A trapped particle with a non-parabolic dispersion

(a) A particle on the line has the energy K + 9x², with ħ = 1 and K = 9p⁴/4 + 9p³ − 9p/2, where p is its momentum. Enclose its lowest level, written 9E₀.
(b) As in (a), with K = 18p⁴ + 9p³ − 9p/2.

Bounds are rounded outwards (lower ones down, upper ones up). Gaps and percentages come from the rounded numbers as printed.

(a) In momentum space the trap acts as the kinetic energy and K as the potential. Renaming p as x and dividing by 9 gives H = −d²/dx² + V. Here V = x⁴/4 + x³ − x/2.

For real W(x), integrating ‖ψ′ + Wψ‖² by parts gives H = A†A + U, with A = d/dx + W and U = V + W′ − W². As A†A ≥ 0, E₀ ≥ inf U, and a number lies under U if the difference can be written with no negative term.

With W = ax², U = (1/4 − a²)x⁴ + x³ + (2a − 1/2)x, and inf U is largest near a = −0.0390. For W = −x²/20,
  W′ = −x/10 and W² = x⁴/400
  U = 99x⁴/400 + x³ − 3x/5
  U + 27/5 = 99x⁴/400 + x³ − 3x/5 + 27/5 = (x + 3)²[(99/400)(x − 97/99)² + 6631/19800] + (11/100)(x + 3/2)² ≥ 0
so E₀ ≥ −27/5 = −5.4.

With W = bx² + a, U = (1/4 − b²)x⁴ + x³ − 2abx² + (2b − 1/2)x − a², and inf U is largest near a = 1.92 and b = −0.250. For W = 11/6 − x²/4,
  W′ = −x/2 and W² = x⁴/16 − 11x²/12 + 121/36
  U = 3x⁴/16 + x³ + 11x²/12 − x − 121/36
  U + 59/15 = 3x⁴/16 + x³ + 11x²/12 − x + 103/180 = (3/16)(x² + 8x/3 − 6/5)² + (1/30)(x + 3)² + 1/450 ≥ 0
so E₀ ≥ −59/15 > −3.94.

Upper bound. The mean energy of any trial state is at least E₀. Take ψ = φ = e^(−(x + 11/4)²), so that ψ′/φ = −2x − 11/2. Averaging over the normalized φ², x is Gaussian with mean −11/4 and variance 1/4, so ⟨x⟩ = −11/4, ⟨x²⟩ = 125/16, ⟨x³⟩ = −1463/64 and ⟨x⁴⟩ = 17593/256. Then
  kinetic = ⟨4x² + 22x + 121/4⟩ = 125/4 − 121/2 + 121/4 = 1
  potential = ⟨x⁴/4 + x³ − x/2⟩ = 17593/1024 − 1463/64 + 11/8 = −4407/1024
and E₀ ≤ 1 − 4407/1024 = −3383/1024 < −3.30.

So −3.94 ≤ E₀ ≤ −3.30, a gap of 33% of the zero-point energy (1.92). Numerically (uncertified) E₀ ≈ −3.343. On the same scale the lower bounds −5.40 and −3.94 miss it by 107% and 31%, and the upper by 2.2%.

(b) Here V = 2x⁴ + x³ − x/2.

With W = ax, U = 2x⁴ + x³ − a²x² − x/2 + a, and inf U is largest near a = 1.37. For W = 4x/3,
  W′ = 4/3 and W² = 16x²/9
  U = 2x⁴ + x³ − 16x²/9 − x/2 + 4/3
  U − 5/6 = 2x⁴ + x³ − 16x²/9 − x/2 + 1/2 = 2(x² + x/4 − 1/2)² + 7x²/72 ≥ 0
so E₀ ≥ 5/6 > 0.833.

Upper bound. Take ψ = φ = e^(−7x²/8), so that ψ′/φ = −7x/4. Averaging over the normalized φ², x is Gaussian with mean 0 and variance 2/7, so ⟨x⟩ = 0, ⟨x²⟩ = 2/7, ⟨x³⟩ = 0 and ⟨x⁴⟩ = 12/49. Then
  kinetic = ⟨49x²/16⟩ = 7/8
  potential = ⟨2x⁴ + x³ − x/2⟩ = 24/49
and E₀ ≤ 7/8 + 24/49 = 535/392 < 1.365.

So 0.833 ≤ E₀ ≤ 1.365, a gap of 37% of the zero-point energy (1.43). Numerically (uncertified) E₀ ≈ 1.3234. On the same scale the lower bound misses it by 34%, and the upper by 2.9%.